The saturation field of the periodic Anderson model on the triangular lattice

Spin-½ electrons move on an infinite two-dimensional lattice. Each site i also has a second orbital, labelled i′. The bond vectors, in the lattice basis, are (1,0), (0,1), (1,1). Each site has six bonds.

  H = −Σ_bonds t T_ij + Σ_sites [U₂ d_i′ + ε′ n_i′ − v T_ii′],

with T_ij = Σ_σ (c†_iσ c_jσ + h.c.), n_i = n_i↑ + n_i↓ and d_i = n_i↑ n_i↓. Here t = 1, U₂ = 6, ε′ = −3 and v = 2. There are n = 2 electrons per site. A field adds −ω times the total Sᶻ. What is the least ω = ω_c at which the state with all spins up is a ground state?

Bounds are rounded outwards (lower ones down, upper ones up), and Lanczos's values of Δ up. Percentages come from the printed bounds.

A lower bound on ω_c. The polarized state cannot hop, and is an eigenstate of H with energy −3 per site. If one flipped spin changes H by Δ, a dilute gas of them wins for ω < −Δ. Apply S⁻_i, summed over the cells R with phase exp(ik·R) at k = (0, π). Lanczos's recursion from this state has the diagonal elements 0, 1, 43/46, ≈1.7861, ≈1.2082 and squared couplings 24, 92/3, 164377/6348, ≈33.132. Numbers marked ≈ are rounded from exact fractions, which the later steps use. Two vectors give Δ = 0.5 − √(0.25 + 24) ≤ −4.4244, and further ones −6.6510, −7.5493 and −8.1183.
A larger basis has every configuration, up to translation, that H reaches in a few steps from a flip within one site. With 130 of them, the lowest Δ is about −3.975 at k = (0, 0), −6.460 at (0, π/2), −8.316 at (0, π), −5.234 at (π/3, −π/3), −7.456 at (2π/3, −2π/3), −9.107 at (2π/3, 2π/3) and −8.618 at (π, π/2). At k = (2π/3, 2π/3) the proved bounds are:
steps | configurations | ω_c is at least
1 | 22 | 6.7144
2 | 64 | 8.4305
3 | 130 | 9.1071
4 | 220 | 9.4328
6 | 472 | 9.7226
8 | 820 | 9.8434
The flip can also fall apart. A hole at k = (2π/3, 2π/3) changes H by at most −3.6055, and a distant down electron at k = (0, 0) by at most −6.4244, so ω_c ≥ 10.0299, which is better.

An upper bound. Spread the terms of one cell of H − ωSᶻ − μ Σ (n_i + n_i′) over equivalent places in a cluster operator h. The whole is then a positive sum of symmetric copies of h, so if all spins up is lowest in each, it is an exact ground state. The table has the least ω for which this was proved, with each type of term's total shared equally and with the shares optimized. Sites are named by position, so 10 is the site at (1,0).
row | sites | bonds | equal weights | optimized | excess over 10.0299 | seconds
(a) | 00 01 | 1 | 12.858 | 12.858 | 28% | <0.1
(b) | 00 01 11 | 3 | 10.042 | 10.042 | 0.12% | 0.4
(c) | 00 01 10 11 | 5 | 10.869 | 10.039 | 0.091% | 8

Row (a), with sites numbered from 1 as listed, has bonds 12. At ω = 12.86 and μ = 0, take
  h = −2(T_11′ + T_22′)/2 − 3 T_12 + 6(d_1′ + d_2′)/2 − 3(n_1′ + n_2′)/2 − 12.86(Sᶻ_1 + Sᶻ_2)/2 − 12.86(Sᶻ_1′ + Sᶻ_2′)/2.
All spins up has −15.86. With Sᶻ lower by ½, 1, 3/2, … the lowest levels exceed that by about 0.003, 0.001, 4.10, 6.31, 10.53, 12.86, 19.29, 25.72. So ω_c ≤ 12.86. The table's 12.858 has a separate certificate, not shown, with less rounded coefficients.

Row (b) has bonds 12 13 23. At ω = 10.05 and μ = −1.404, take
  h = −2(T_11′ + T_22′ + T_33′)/3 − 3(T_12 + T_13 + T_23)/3 + 6(d_1′ + d_2′ + d_3′)/3 − 1.596(n_1′ + n_2′ + n_3′)/3 + 1.404(n_1 + n_2 + n_3)/3 − 10.05(Sᶻ_1 + Sᶻ_2 + Sᶻ_3)/3 − 10.05(Sᶻ_1′ + Sᶻ_2′ + Sᶻ_3′)/3.
All spins up has −10.242. The levels exceed that by about 0.002, 0.003, 0.004, 1.83, 3.25, 5.18, 6.60, 8.53, 10.05, 13.40, 16.75, 20.10. So ω_c ≤ 10.05. The table's 10.042 has a separate certificate.

Result: 10.0299 ≤ ω_c ≤ 10.039. So no larger complex can lie more than 0.0091 per flip below the best of the trial states. The upper bound comes from row (c), by a separate certificate that is not shown.